An electron in a layer with a Coulomb-like wall potential, an electric field and a Neumann wall: Temple and Lehmann bounds

In effective atomic units, H = −½ d²/dz² − 0.5/z − 0.02z acts in the 1D continuum region 0 < z < 10, with ψ = 0 at z = 0 and ∂ψ/∂z = 0 at z = 10. The electric force is 0.02, towards the right wall. Enclose E, the lowest level.

Bounds, including intermediate ones, are rounded outwards (lower ones down, upper ones up). Gaps and percentages come from the printed numbers.

If E < ρ ≤ E₂, the second level, then (H − E)(H − ρ) ≥ 0. That gives Temple's E ≥ ⟨H⟩ − variance/(ρ − ⟨H⟩) whenever ⟨H⟩ < ρ. A polynomial with one node whose local energy Hψ/ψ is proved to exceed −0.1546 shows that E₂ does too. Rounding down, take ρ = −0.155.

Put z = 10x and write ψ = f(x). On 0 < x < 1,
  Hf = [−x f″ − (10 + 40x²)f]/(200x).
The measure is dx, and f needs f(0) = 0 and f′(1) = 0. The first three basis functions are
  f₁ = 2x − x²,  Hf₁ = −9/100 + (1/20)x − (2/5)x² + (1/5)x³
  f₂ = 3x² − 2x³,  Hf₂ = −3/100 − (9/100)x + (1/10)x² − (3/5)x³ + (2/5)x⁴
  f₃ = 4x³ − 3x⁴,  Hf₃ = −(3/25)x − (1/50)x² + (3/20)x³ − (4/5)x⁴ + (3/5)x⁵
i, j | ⟨fᵢ, fⱼ⟩ | ⟨fᵢ, Hfⱼ⟩ | ⟨Hfᵢ, Hfⱼ⟩
1, 1 | 8/15 | −9/80 | 5141/210000
1, 2 | 13/30 | −767/8400 | 1177/60000
2, 2 | 13/35 | −3233/42000 | 2557/157500
1, 3 | 38/105 | −202/2625 | 4581/280000
2, 3 | 9/28 | −697/10500 | 34843/2520000
3, 3 | 2/7 | −1623/28000 | 413467/34650000

Alone, f₁ has ⟨H⟩ = −27/128 ≈ −0.2109 and variance 0.001407. Subtracting 0.001407/0.0559 ≈ 0.0252 gives E ≥ −0.2361.
The 2×2 secular equation 182000ε² + 65352ε + 5687 = 0 has roots −0.21095 and −0.14812 (rounded up), so E ≤ −0.21095. Lehmann's vector, which maximizes the Temple bound, is near
  f = f₁ − 3f₂ = 2x − 10x² + 6x³,
  Hf = (8/25)x − (7/10)x² + 2x³ − (6/5)x⁴,
with ⟨H⟩ = −2703/13400 ≈ −0.20172 and variance 7.582e-4. Subtracting 7.582e-4/0.04672 ≈ 0.01623 gives E ≥ −0.2180.
The 3×3 secular equation ε³ + 0.335313ε² + 0.0212845ε − 9.94813e-4 ≈ 0 has roots −0.21438, −0.15154 and 0.030620 (rounded up), so E ≤ −0.21438. Lehmann's vector is near
  f = f₂ + 4f₃ = 3x² + 14x³ − 12x⁴,
  Hf = −3/100 − (57/100)x + (1/50)x² − (14/5)x⁴ + (12/5)x⁵,
with ⟨H⟩ = −64489/315600 ≈ −0.20434 and variance 5.349e-4. Subtracting 5.349e-4/0.04934 ≈ 0.01084 gives E ≥ −0.2152.

More polynomials close the gap, which is given relative to Δ = E₂ − E ≈ 0.0605:
functions | Ritz upper | Temple with Ritz's vector | Lehmann lower | gap/Δ | seconds
1 | −0.210 | −0.237 | −0.237 | 0.45 | 0.001
2 | −0.2109 | −0.2374 | −0.2178 | 0.11 | 0.002
3 | −0.21438 | −0.22823 | −0.21517 | 0.013 | 0.004
4 | −0.21484 | −0.22024 | −0.21515 | 0.0051 | 0.003
6 | −0.214962 | −0.215091 | −0.215013 | 8.4e-4 | 0.007
8 | −0.21496348 | −0.21496456 | −0.21496396 | 7.9e-6 | 0.01
11 | −0.214963491716 | −0.214963491874 | −0.214963491772 | 9.3e-10 | 0.02

At ρ = −0.155, raising the lower bound from −0.21517 to −0.214963491772 closes 26% of the 3-function gap.

The lowest level of H + gz is concave in g, with slope ⟨z⟩. Local-energy bounds put it above −0.2143127 at g = 0.0001, above −0.2156164 at g = −0.0001 and below −0.2149634 at g = 0. The two chords give 6.507 ≤ ⟨z⟩ ≤ 6.530.